Testing a 2-RDM bound against second-order perturbation theory: 8 electrons in 7 orbitals of acrolein with its C2–H7 bond stretched to 2.05 Å

Acrolein (C₃H₄O, SMILES C=CC=O, with its heavy atoms numbered from the left), with its C2–H7 bond stretched from 1.08 to 2.05 Å. It lies in the xy plane. Bond lengths in Å: C1–C2 1.33; C2–C3 1.46. We keep 8 electrons in 7 localized RHF/6-31G* orbitals, and freeze the other 22. Filled in the mean field: 1 = σ(C2–C3), 2 = p(O), 3 = πz(C1–C2), 4 = σ(C2–H7). Empty: 5 = σ*(C2–H7), 6 = πz*(C1–C2), 7 = σ*(C2–C3).

H = Σ h_pq E_pq + ½ Σ (pq|rs)(E_pq E_rs − δ_qr E_ps), where E_pq = a_p†a_q + b_p†b_q, and a and b annihilate up and down electrons. Our bounds are for this finite model, defined by these rounded integrals, with h_pq = h_qp, (pq|rs) = (qp|rs) = (rs|pq) and all others zero. Repulsion integrals under 10 were replaced by their mean field. All energies are in millihartree.
h11 = −3615, h22 = −2654, h33 = −2620, h44 = −2520, h55 = −2403, h66 = −2321, h77 = −2515, h12 = 57, h14 = −76, h15 = −11, h17 = −132, h24 = 3, h25 = 16, h27 = −78, h36 = 431, h45 = −489, h47 = −85, h57 = −43
(11|11) = 738, (11|22) = 308, (11|33) = 393, (11|44) = 334, (11|55) = 371, (11|66) = 396, (11|77) = 657, (22|22) = 752, (22|33) = 193, (22|44) = 198, (22|55) = 198, (22|66) = 191, (22|77) = 335, (33|33) = 448, (33|44) = 301, (33|55) = 330, (33|66) = 460, (33|77) = 382, (44|44) = 465, (44|55) = 473, (44|66) = 310, (44|77) = 326, (55|55) = 516, (55|66) = 343, (55|77) = 366, (66|66) = 501, (66|77) = 386, (77|77) = 641
(13|13) = 26, (14|14) = 17, (15|15) = 22, (16|16) = 26, (17|17) = 148, (27|27) = 21, (34|34) = 10, (35|35) = 10, (36|36) = 132, (37|37) = 14, (45|45) = 168, (46|46) = 14, (47|47) = 15, (56|56) = 14, (57|57) = 21, (67|67) = 19
(11|12) = 13, (11|15) = −27, (11|27) = 43, (11|36) = −119, (11|45) = 126, (11|47) = 36, (22|12) = −17, (22|17) = −48, (22|25) = −16, (22|27) = −71, (22|36) = −36, (22|45) = 25, (22|47) = 17, (22|57) = 15, (33|12) = 14, (33|17) = 64, (33|27) = 24, (33|36) = −14, (33|45) = 102, (33|57) = −26, (44|14) = 24, (44|15) = 26, (44|17) = 57, (44|27) = 16, (44|36) = −72, (55|12) = 12, (55|14) = 21, (55|15) = 22, (55|17) = 76, (55|27) = 21, (55|36) = −84, (55|45) = 12, (66|12) = 15, (66|14) = 10, (66|17) = 79, (66|27) = 25, (66|45) = 110, (66|57) = −25, (77|15) = −23, (77|27) = 38, (77|36) = −108, (77|45) = 123, (77|47) = 29
(12|17) = 18, (13|16) = −25, (13|37) = 13, (13|67) = −19, (14|15) = 17, (14|17) = 21, (14|36) = −11, (14|45) = 14, (14|57) = 10, (15|17) = 10, (15|57) = 15, (16|37) = −15, (16|46) = 11, (16|67) = 20, (17|36) = −38, (17|45) = 41, (17|47) = −13, (17|57) = −17, (27|45) = 13, (34|46) = −11, (34|56) = −11, (35|46) = −10, (35|56) = −11, (36|45) = −43, (37|67) = −14, (45|57) = −16, (46|56) = 13, (47|57) = 14

To see why a bound on the energy E of the lowest singlet is loose, we weaken the correlation. Let F = Σ ε_p n_p, where ε is the diagonal of the Fock matrix, and replace H by F + λ(H − F). Does the bound get the energy right to second order in λ, and which conditions make it do so? The variational 2-RDM (two-electron reduced density matrix) lower bound, or bootstrap, is a semidefinite program. Its unknowns are the one- and two-body moments (expectation values), and it minimizes ⟨H⟩ under conditions that the true state meets. The moments that it finds, the minimizer, need not be those of any state. They can be taken real, and averaged over spin rotations and the changes of orbitals' signs that leave H unchanged. We start with the sum rules ⟨N⟩ = 8, ⟨E_pq N⟩ = 8⟨E_pq⟩ and ⟨S²⟩ = 0, and with ⟨O†O⟩ ≥ 0 for every O that removes two electrons (the P condition), adds two (Q) or moves one (G). At each step we try further conditions, shortlist them by their results, and from that list keep the cheapest that gains at least three quarters as much as the best, as λ → 0 when we aim at weak coupling and otherwise at λ = 1. But if we aim at weak coupling and some get the second order right, we keep the cheapest of those.

For orbital 1, say, α1 = a1†a1, β1 = b1†b1, α1′ = 1 − α1, n1 = E11, m1 = 2 − n1, S1 is its spin, and z1, s1 and d1 project on zero, single and double occupation. A configuration lists the number of electrons in each orbital. The upper bound comes from a trial state, here the lowest singlet eigenvector, at −13706.299. Its main configurations, with their weights rounded down, are 2222000 88.2%, 2220200 7.0%, 2202020 2.9%, 2211110 0.57%, 0222002 0.41%, 2200220 0.26%. Numbers are computed in floating point unless they are called proved. Proved bounds are rounded outwards. Unproved energies and gains can be off by 1 in their last digit, as we round them so that they add up. Working uses the printed numbers, an expectation value given without working uses the unrounded moments, and a 0 may be a small number rounded.

The ε_p = h_pp + Σ_i [2(pp|ii) − (pi|pi)], summed over filled i, are −850, −504, −434, −416, 141, 221 and 687. The mean-field determinant has ⟨H⟩ = −13613.
Second-order perturbation theory lowers the energy by λ² times the sum over excitations of a squared matrix element divided by the rise in F. That is 168²/1114 ≈ 25.34 for 44→55, 132²/1310 ≈ 13.30 for 33→66, 148²/3074 ≈ 7.13 for 11→77, 4(10² − (−10)·(−43) + 43²)/1212 ≈ 5.01 for 34→56, 4·41²/2094 ≈ 3.21 for 14→57, 4(15² − (−15)·(−38) + 38²)/2192 ≈ 2.01 for 13→67, 4·13²/1748 ≈ 0.39 for 24→57, 26²/2142 ≈ 0.32 for 11→66 and 1.21 for the rest, which add up to 57.92.

At λ = 1, ½ and ¼, the lowest singlet's energy less the determinant's, divided by λ², is −93.299, −70.720 and −63.540. The gaps that P, Q and G leave, divided by λ², are 5.953, 4.013 and 3.372. Their limit as λ → 0 comes from another semidefinite program, for the first- and second-order changes in the moments, and is 2.937. It isn't zero, so P, Q and G get even the second-order energy wrong.

Step 1. We aim at weak coupling, and look at λ = ¼, with the lowest eigenvector there as the trial state. We show a few of the moments, rounded, in units of 10⁻⁵. We mostly pick ones that differ a lot from the trial state's, or that a test below depends on.
moment | meaning | trial state | minimizer
d6 | πz*(C1–C2) doubly occupied | 82 | 98
m1m4 | holes in σ(C2–C3) times holes in σ(C2–H7) | 11 | 55
m4n6 | holes in σ(C2–H7) times electrons in πz*(C1–C2) | 31 | 86
n5n6 | electrons in σ*(C2–H7) times electrons in πz*(C1–C2) | 27 | 81
S4·S6 | spin correlation of σ(C2–H7) and πz*(C1–C2) | 5 | 12
E63² | a pair from πz(C1–C2) to πz*(C1–C2) | −5648 | −5870
E71² | a pair from σ(C2–C3) to σ*(C2–C3) | −2593 | −2786
Against the trial state, the minimizer changes the terms of H that move no electrons by +0.215. Among the others, it saves most on moving a pair from πz(C1–C2) to πz*(C1–C2) (−0.073), then a pair from σ(C2–C3) to σ*(C2–C3) (−0.071), then two electrons from σ(C2–C3) and σ(C2–H7) to πz*(C1–C2) (−0.055).
With K = n5 + n6 + n7 electrons excited, ⟨K(K − 1)⟩/⟨K⟩ would be 1 for double excitations alone. It is 1.00 in the trial state and 1.37 in the minimizer, whose excitations come in larger bunches.

To leading order, a double excitation's probability is the square of its amplitude, the moment that moves two electrons from given filled to given empty spin orbitals. So the sum of those squares, divided by half the number of excited electrons, should be at most 1 to that order. It is 0.998 in the trial state and 1.075 in the minimizer, which gets more amplitude than it pays for in excited electrons.

To find the numbered tests, we scan thousands of simple inequalities at the minimizer, and pick a few that it breaks, favouring short ones with a large estimated gain.

(1) The spin of σ(C2–H7) can couple to πz*(C1–C2) only while that holds one electron, and S4·S6 is −¾ in a singlet and ¼ in a triplet. So S4·S6 ≤ ¼ s6.
⟨¼ s6 − S4·S6⟩ = ¼(16) − 12 = −8, which is impossible. The trial state gives 2.9. Mixing in 8/10.9 ≈ 73% of the trial state would repair it, so alone it can close at most that much of the gap.

(2) W = S3·S6 − S4·S6 vanishes unless πz*(C1–C2) has an unpaired electron. If only orbital 3 has one too, W ≥ −¾, and if only 4 has, W ≥ −¼. If both have, W is 0 in the quartet and ±½√3 in the doublets. So, rounding down, W ≥ −⅞ s6.
⟨⅞ s6 + S3·S6 − S4·S6⟩ = ⅞(16) + (−16) − 12 = −14, which is impossible. The trial state gives 2.3.

Erdahl's T1 condition is ⟨O†O + OO†⟩ ≥ 0 for any sum O of products of three annihilators. The three-body terms cancel. T2 is like T1, but for products of a creator followed by two annihilators. T2′ extends T2 by letting each of its two squares add its own single annihilators, on any of the same orbitals, to O. Braces limit O to some orbitals. Three sets in braces give the orbitals for each of O's three factors. Doublet or quartet limits O to that spin.
A condition's cost is its number of Lagrange multipliers: one for an equation or inequality, and r(r + 1)/2 for each spin block with r rows, which makes 3724 for P, Q and G.
Several candidates are chosen in advance, with each factor on all the filled or all the empty orbitals. They include two blocks of T2′ that we already expect, together, to get the second order right. To search for good orbitals for another condition, we estimate the gains of many choices at the λ that we look at, solve with up to three of the most promising, and list the best at that λ. Other candidates may just take the orbitals of a numbered test. In all we solve with 20 conditions, and list 13.
condition | cost | gap/λ² at 1 | at ½ | at ¼ | as λ → 0
(1) alone | 1 | 5.953 | 3.913 | 3.291 | 2.866
(2) for every choice of orbitals | 210 | 5.951 | 3.826 | 3.157 | 2.717
T2′ on {1,4,7} | 606 | 5.674 | 3.575 | 2.940 | 2.556
quartet T1 | 630 | 5.573 | 3.798 | 3.161 | 2.715
T1 on {1,2,3,4}{5,6,7}{5,6,7} | 744 | 4.028 | 2.341 | 1.886 | 1.705
T2 on {1,2,3,4}†{5,6,7}{5,6,7} | 744 | 5.953 | 4.013 | 3.372 | 2.937
T1 on {1,3,4,5,6} | 875 | 3.862 | 2.331 | 1.910 | 1.686
T2′ on {1,2,3,4}†{5,6,7}{5,6,7} | 1353 | 3.752 | 1.475 | 0.859 | 0.498
T2′ on {4,5,6}†{3,5,6}{4,5,6} | 1446 | 4.506 | 2.806 | 2.284 | 1.980
T2′ on {5,6,7}†{1,2,3,4}{1,2,3,4} | 2124 | 3.672 | 1.427 | 0.811 | 0.391
T1 on {5,6,7}{1,3,4,5,7}{1,3,4,6,7} | 2143 | 2.160 | 1.210 | 0.982 | 0.962
T2′ on {1,2,3,4}†{5,6,7}{5,6,7} plus T2′ on {5,6,7}†{1,2,3,4}{1,2,3,4} | 3477 | 3.235 | 1.063 | 0.445 | 0.000
T2 on {1,2,3,4}†{1,2,3,4}{5,6,7} | 5832 | 3.408 | 1.642 | 1.185 | 0.989
The cheapest that gets the second order right, to these digits, is T2′ on {1,2,3,4}†{5,6,7}{5,6,7} plus T2′ on {5,6,7}†{1,2,3,4}{1,2,3,4}. We keep T2′ on {1,2,3,4}†{5,6,7}{5,6,7} plus T2′ on {5,6,7}†{1,2,3,4}{1,2,3,4}.

Step 2. We aim at full strength, and look at λ = 1. The unit is now 10⁻⁴.
moment | meaning | trial state | minimizer
d6 | πz*(C1–C2) doubly occupied | 324 | 349
m3m4 | holes in πz(C1–C2) times holes in σ(C2–H7) | 172 | 364
m3n5 | holes in πz(C1–C2) times electrons in σ*(C2–H7) | 173 | 386
m3n6 | holes in πz(C1–C2) times electrons in πz*(C1–C2) | 1360 | 1458
E63E54 | electrons from πz(C1–C2) to πz*(C1–C2) and from σ(C2–H7) to σ*(C2–H7) | 862 | 1076
Against the trial state, the minimizer changes the terms of H that move no electrons by +5.88. Among the others, it saves most on moving two electrons from πz(C1–C2) and σ(C2–H7) to σ*(C2–H7) and πz*(C1–C2) (−1.84), then a pair from σ(C2–H7) to σ*(C2–H7) (−0.89), then an electron from πz(C1–C2) to πz*(C1–C2) (−0.84).
⟨K(K − 1)⟩/⟨K⟩ is 1.43, against 1.12 in the trial state.

(3) This tests the amplitude for moving two electrons from πz(C1–C2) and σ*(C2–H7) to σ(C2–H7) and πz*(C1–C2) with the T1 operators u = a3a5b6, v = a3a4b6 and w = a4a6b6, writing (u,v) for ⟨u†v + vu†⟩.
(u,u) = ⟨α3α5β6 + α3′α5′β6′⟩ = ⟨½ m3 − ¼ m3n5 − ¼ m3n6 + ¼ n5n6 + ⅓ S3·S5 − ⅓ S3·S6 − ⅓ S5·S6⟩ = ½(758) − ¼(386) − ¼(1458) + ¼(351) + ⅓(6) − ⅓(−16) − ⅓(−18) ≈ 19.1
(v,v) = ⟨α3α4β6 + α3′α4′β6′⟩ = ⟨½ n6 + ¼ m3m4 − ¼ m3n6 − ¼ m4n6 + ⅓ S3·S4 − ⅓ S3·S6 − ⅓ S4·S6⟩ = ½(769) + ¼(364) − ¼(1458) − ¼(349) + ⅓(−16) − ⅓(−16) − ⅓(−19) ≈ 30
(w,w) = ⟨α4α6β6 + α4′α6′β6′⟩ = ⟨½ m4 + d6 − ½ m4n6⟩ = ½(1614) + 349 − ½(349) = 981.5
(u,v) = ⟨−a5†a4α3′ + a5†a4β6⟩ = ⟨−⅙ E54m3 + ⅓ E54n6 − ⅙ E53E34 + ⅙ E64E56⟩ = −⅙(13) + ⅓(1) − ⅙(61) + ⅙(−66) = −23
(u,w) = ⟨a4†a6†a5a3⟩ = ⟨⅙ E43E65 − ⅙ E63E45⟩ = ⅙(806) − ⅙(−487) = 215.5
(v,w) = ⟨a6†a3α4′ − a6†a3β6⟩ = ⟨−½ E63n6 + ⅙ E63m4 + ⅙ E64E43⟩ = −½(−41) + ⅙(194) + ⅙(99) ≈ 69
For O = 5u + 3v − w, (O,O) = 25(19.1) + 9(30) + 981.5 + 30(−23) − 10(215.5) − 6(69) = −1530, which is impossible. The trial state gives 217.

(4) This tests the amplitude for moving two electrons from πz(C1–C2) and σ*(C2–H7) to σ(C2–H7) and πz*(C1–C2) with the T2 operators u = b6†a4a6, v = b6†a5a6 and w = b6†a3a5.
(u,u) = ⟨α4α6β6′ + α4′α6′β6⟩ = ⟨½ n6 − d6 + ⅔ S4·S6⟩ = ½(769) − 349 + ⅔(−19) ≈ 22.8
(v,v) = ⟨α5α6β6′ + α5′α6′β6⟩ = ⟨½ n6 − d6 + ⅔ S5·S6⟩ = ½(769) − 349 + ⅔(−18) = 23.5
(w,w) = ⟨α3α5β6′ + α3′α5′β6⟩ = ⟨½ n5 − ¼ m3n5 + ¼ m3n6 − ¼ n5n6 + ⅓ S3·S5 + ⅓ S3·S6 + ⅓ S5·S6⟩ = ½(1615) − ¼(386) + ¼(1458) − ¼(351) + ⅓(6) + ⅓(−16) + ⅓(−18) ≈ 978
(u,v) = ⟨a5†a4α6 − a5†a4β6⟩ = ⟨−⅙ E54n6 − ⅓ E64E56⟩ = −⅙(1) − ⅓(−66) ≈ 21.8
(u,w) = ⟨a4†a6†a5a3⟩ = ⟨⅙ E43E65 − ⅙ E63E45⟩ = ⅙(806) − ⅙(−487) = 215.5
(v,w) = ⟨−a6†a3α5 + a6†a3β6⟩ = ⟨½ E63n6 − ⅙ E63n5 + ⅙ E53E65⟩ = ½(−41) − ⅙(206) + ⅙(−68) ≈ −66
For O = 4u − 2v − w, (O,O) = 16(22.8) + 4(23.5) + 978 − 16(21.8) − 8(215.5) + 4(−66) = −900, which is impossible. The trial state gives 236.

We solve with 10 conditions, and list 7.
condition | cost | gap/λ² at 1 | at ½ | at ¼ | as λ → 0
(3) with any coefficients | 6 | 2.947 | 1.008 | 0.432 | 0.000
T1 on {1,2,3,4}{5,6,7}{5,6,7} | 744 | 2.766 | 0.829 | 0.325 | 0.000
quartet T2 on {3,4,5,6,7} | 1275 | 2.516 | 0.789 | 0.310 | 0.000
T2 on {1,3,5,6,7}†{5,6}{3,4,6} | 1865 | 2.625 | 0.811 | 0.330 | 0.000
T1 on {1,4,5,6}{1,3,5,6,7}{1,3,5,6,7} | 2226 | 1.605 | 0.436 | 0.162 | 0.000
T2 on {3,4,5,6} | 2380 | 2.688 | 0.889 | 0.365 | 0.000
T2 on {1,2,3,4}†{1,2,3,4}{5,6,7} | 5832 | 2.562 | 0.731 | 0.277 | 0.000
We keep T1 on {1,4,5,6}{1,3,5,6,7}{1,3,5,6,7}.

Step 3. We aim at full strength, and look at λ = 1.
moment | meaning | trial state | minimizer
m1m4 | holes in σ(C2–C3) times holes in σ(C2–H7) | 35 | 84
m4n5 | holes in σ(C2–H7) times electrons in σ*(C2–H7) | 3031 | 3098
m4n7 | holes in σ(C2–H7) times electrons in σ*(C2–C3) | 50 | 99
E34E64 | electrons from σ(C2–H7) to πz(C1–C2) and from σ(C2–H7) to πz*(C1–C2) | 2 | 14
E63E54 | electrons from πz(C1–C2) to πz*(C1–C2) and from σ(C2–H7) to σ*(C2–H7) | 862 | 993
Against the trial state, the minimizer changes the terms of H that move no electrons by +2.87. Among the others, it saves most on moving two electrons from πz(C1–C2) and σ(C2–H7) to σ*(C2–H7) and πz*(C1–C2) (−1.05), then a pair from σ(C2–H7) to σ*(C2–H7) (−0.54), then two electrons from σ(C2–C3) and σ(C2–H7) to σ*(C2–H7) and σ*(C2–C3) (−0.47).

(5) This tests the amplitude for moving two electrons from σ(C2–H7) to πz(C1–C2) and πz*(C1–C2) with the T1 operators u = a4b4a5, v = b3a5a6 and w = a4b4a7.
(u,u) = ⟨α4β4α5 + α4′β4′α5′⟩ = ⟨½ n5 + z4 − ½ m4n5⟩ = ½(1592) + 755 − ½(3098) = 2
(v,v) = ⟨β3α5α6 + β3′α5′α6′⟩ = ⟨½ m3 − ¼ m3n5 − ¼ m3n6 + ¼ n5n6 − ⅓ S3·S5 − ⅓ S3·S6 + ⅓ S5·S6⟩ = ½(736) − ¼(122) − ¼(1382) + ¼(119) − ⅓(7) − ⅓(−12) + ⅓(−51) ≈ 6.4
(w,w) = ⟨α4β4α7 + α4′β4′α7′⟩ = ⟨½ n7 + z4 − ½ m4n7⟩ = ½(149) + 755 − ½(99) = 780
(u,v) = ⟨a6†b3†b4a4⟩ = ⟨½ E34E64⟩ = ½(14) = 7
(u,w) = ⟨a7†a5 − a7†a5α4′ − a7†a5β4′⟩ = ⟨½ E75 − ½ E75m4⟩ = ½(106) − ½(199) = −46.5
(v,w) = 0
For O = 14u − 9v + w, (O,O) = 196(2) + 81(6.4) + 780 − 252(7) + 28(−46.5) − 18(0) ≈ −1376, which is impossible. The trial state gives 1097.

Three-positivity is ⟨O†O⟩ ≥ 0 for every O with terms of degree one and three, with the three-body moments as new unknowns.
We solve with 10 conditions, and list 6.
condition | cost | gap/λ² at 1 | at ½ | at ¼ | as λ → 0
T1 on {3,4}{4,6}{5,7} | 126 | 1.590 | 0.436 | 0.162 | 0.000
T1 on {1,2,3,4}{5,6,7}{5,6,7} | 744 | 1.587 | 0.434 | 0.161 | 0.000
T2′ on {1,4,5,7} | 2928 | 1.493 | 0.381 | 0.143 | 0.000
three-positivity on {1,4,5,7} | 5732 | 1.421 | 0.360 | 0.132 | 0.000
T2 on {1,2,3,4}†{1,2,3,4}{5,6,7} | 5832 | 1.502 | 0.412 | 0.152 | 0.000
T2 on {1,4,5,6,7}†{1,4,5}{1,5,6,7} | 6085 | 1.485 | 0.405 | 0.150 | 0.000
We keep three-positivity on {1,4,5,7}.

Step 4. We aim at full strength, and look at λ = 1.
moment | meaning | trial state | minimizer
m3m4 | holes in πz(C1–C2) times holes in σ(C2–H7) | 172 | 102
m4n6 | holes in σ(C2–H7) times electrons in πz*(C1–C2) | 177 | 115
n5n6 | electrons in σ*(C2–H7) times electrons in πz*(C1–C2) | 172 | 111
E34E64 | electrons from σ(C2–H7) to πz(C1–C2) and from σ(C2–H7) to πz*(C1–C2) | 2 | 19
E63E54 | electrons from πz(C1–C2) to πz*(C1–C2) and from σ(C2–H7) to σ*(C2–H7) | 862 | 994
Against the trial state, the minimizer changes the terms of H that move no electrons by +2.54. Among the others, it saves most on moving two electrons from πz(C1–C2) and σ(C2–H7) to σ*(C2–H7) and πz*(C1–C2) (−1.04), then a pair from σ(C2–H7) to σ*(C2–H7) (−0.51), then two electrons from σ(C2–C3) and σ(C2–H7) to σ*(C2–H7) and σ*(C2–C3) (−0.47).

(6) This tests the amplitude for moving two electrons from σ(C2–H7) to πz(C1–C2) and πz*(C1–C2) with the T2 operators u = b3†a3a4, v = b4†a3a6 and w = b1†a1a4.
(u,u) = ⟨α3β3′α4 + α3′β3α4′⟩ = ⟨½ m3 − z3 + ⅔ S3·S4⟩ = ½(735) − 326 + ⅔(−49) ≈ 8.8
(v,v) = ⟨α3β4′α6 + α3′β4α6′⟩ = ⟨½ m3 − ¼ m3m4 − ¼ m3n6 + ¼ m4n6 + ⅓ S3·S4 + ⅓ S3·S6 + ⅓ S4·S6⟩ = ½(735) − ¼(102) − ¼(1380) + ¼(115) + ⅓(−49) + ⅓(−13) + ⅓(6) ≈ 7.1
(w,w) = ⟨α1β1′α4 + α1′β1α4′⟩ = ⟨½ m1 − z1 + ⅔ S1·S4⟩ = ½(140) − 53 + ⅔(−6) = 13
(u,v) = ⟨−a6†b3†b4a4⟩ = ⟨−½ E34E64⟩ = −½(19) = −9.5
(u,w) = ⟨−a1†b3†b1a3⟩ = ⟨⅔ S1·S3⟩ = ⅔(−11) ≈ −7.3
(v,w) = 0
For O = 2u + 2v + w, (O,O) = 4(8.8) + 4(7.1) + 13 + 8(−9.5) + 4(−7.3) + 4(0) = −28.6, which is impossible. The trial state gives 31.

We can ask that a few orbitals have a positive reduced density matrix, with only the electron numbers and spins that the other orbitals can complete. Its higher moments are new unknowns, shared with any other condition on those orbitals.
condition | cost | gap/λ² at 1 | at ½ | at ¼ | as λ → 0
density matrix of {1,3,4,6} | 902 | 1.341 | 0.350 | 0.127 | 0.000
density matrix of {1,3,6,7} | 902 | 1.307 | 0.331 | 0.119 | 0.000
T1 on {1,2,3,4}{1,2,3,4}{5,6,7} | 1347 | 1.403 | 0.354 | 0.128 | 0.000
all of T1 | 6958 | 1.102 | 0.284 | 0.100 | 0.000
quartet T2 | 10878 | 1.034 | 0.255 | 0.080 | 0.000
We keep all of T1.

At λ = 1 the gap is now 1.102, and the error in the second-order energy has gone from 2.937 to 0.000. Leaving out each addition in turn would lose 0.282, 0.000, 0.048 and 0.319 at λ = 1. For comparison, P, Q and G would leave 1.451 with all of T1 at a cost of 6958, or 0.178 with all of T2′ at a cost of 74781.

For the conditions that we kept, the Lagrange multipliers write H as a constant plus terms with nonnegative expectation values (a sum-of-squares certificate, too long to print). Rounding them and the trial state, checking in exact arithmetic and rounding the result outwards proves −13707.402 ≤ E ≤ −13706.298.
Evaluating the certificate in the trial state shows where the remaining gap is, rounded so as to add up: 0.009 in P, 0.026 in Q, 0.448 in G, 0.135 in T2′ on {1,2,3,4}†{5,6,7}{5,6,7} plus T2′ on {5,6,7}†{1,2,3,4}{1,2,3,4}, 0.079 in three-positivity on {1,4,5,7} and 0.405 in all of T1. The other condition has under 0.001.